A sum of squares for two coupled anharmonic coordinates

(a) A particle in two dimensions has H = −∇² + V with V = 9x⁴ + x²y²/2 + 2y⁴ + x²/4 (ħ²/2m = 1). E₀ is its lowest energy. Enclose E₀ between a sum of squares and a Gaussian.
(b) As in (a), with V = 9x⁴ + 4x²y² + 2y⁴ + x²/4.
(c) As in (a), with V = 9x⁴ + 9x²y² + 2y⁴ + x²/4.

Bounds are rounded outwards (lower ones down, upper ones up). Gaps and percentages come from the rounded numbers as printed.

(a) For any real vector field W, H = ΣAᵢ†Aᵢ + U with Aᵢ = ∂ᵢ + Wᵢ and U = V + div W − |W|². So E₀ ≥ min U.

W = (3x/2, 3y/2) has div W = 3 and |W|² = 9x²/4 + 9y²/4, so
  U = 9x⁴ + x²y²/2 + 2y⁴ − 2x² − 9y²/4 + 3
    = 9(x² + y²/36 − 1/9)² + (287/144)(y² − 158/287)² + 2623/1148
and E₀ ≥ 2623/1148 > 2.28.

W = (2x, 3y/2) has div W = 7/2 and |W|² = 4x² + 9y²/4, so
  U = 9x⁴ + x²y²/2 + 2y⁴ − 15x²/4 − 9y²/4 + 7/2
    = 9(x² − 5/24)² + 2(y² − 9/16)² + x²y²/2 + 317/128
and E₀ ≥ 317/128 > 2.47.

Upper bound. Let ψ² be Gaussian with variances (α, β) and mean 0, so that its kinetic energy is 1/(4α) + 1/(4β). Here ⟨V⟩ = 27α² + αβ/2 + 6β² + α/4. With α = 1/6 and β = 1/4, E₀ ≤ (3/2 + 1) + (3/4 + 1/48 + 3/8 + 1/24) = 59/16 < 3.69.

So 2.47 ≤ E₀ ≤ 3.69, a gap of 34% of the zero-point energy. Numerically (uncertified) E₀ ≈ 3.609. On the same scale the lower bounds 2.28 and 2.47 miss it by 37% and 32%, and the upper by 2.2%.

(b) W = (3x/2, 3y/2) has div W = 3 and |W|² = 9x²/4 + 9y²/4, so
  U = 9x⁴ + 4x²y² + 2y⁴ − 2x² − 9y²/4 + 3
    = 9(x² + 2y²/9 − 1/9)² + (14/9)(y² − 65/112)² + 2119/896
and E₀ ≥ 2119/896 > 2.364.

W = (5x/2, 3y/2) has div W = 4 and |W|² = 25x²/4 + 9y²/4, so
  U = 9x⁴ + 4x²y² + 2y⁴ − 6x² − 9y²/4 + 4
    = 9(x² + 2y²/9 − 1/3)² + (14/9)(y² − 33/112)² + 2567/896
and E₀ ≥ 2567/896 > 2.864.

Upper bound. Here ⟨V⟩ = 27α² + 4αβ + 6β² + α/4. With α = 1/6 and β = 1/4, E₀ ≤ (3/2 + 1) + (3/4 + 1/6 + 3/8 + 1/24) = 23/6 < 3.834.

So 2.864 ≤ E₀ ≤ 3.834, a gap of 26% of the zero-point energy. Numerically (uncertified) E₀ ≈ 3.7671. On the same scale the lower bounds 2.364 and 2.864 miss it by 37% and 24%, and the upper by 1.8%.

(c) W = (3x/2, 3y/2) has div W = 3 and |W|² = 9x²/4 + 9y²/4, so
  U = 9x⁴ + 9x²y² + 2y⁴ − 2x² − 9y²/4 + 3
    = 9(x² + 7y²/18 − 2/9)² + (23/36)(y² − 25/46)² + 2x²y² + 2x² + 871/368
and E₀ ≥ 871/368 > 2.366.

W = (9x/4, 3y/2) has div W = 15/4 and |W|² = 81x²/16 + 9y²/4, so
  U = 9x⁴ + 9x²y² + 2y⁴ − 77x²/16 − 9y²/4 + 15/4
    = 9(x² + 4y²/9 − 77/288)² + (2/9)(y² − 1/4)² + x²y² + 3167/1024
and E₀ ≥ 3167/1024 > 3.092.

Upper bound. Here ⟨V⟩ = 27α² + 9αβ + 6β² + α/4. With α = 1/6 and β = 1/4, E₀ ≤ (3/2 + 1) + (3/4 + 3/8 + 3/8 + 1/24) = 97/24 < 4.042.

So 3.092 ≤ E₀ ≤ 4.042, a gap of 24% of the zero-point energy. Numerically (uncertified) E₀ ≈ 3.9624. On the same scale the lower bounds 2.366 and 3.092 miss it by 40% and 22%, and the upper by 2.0%.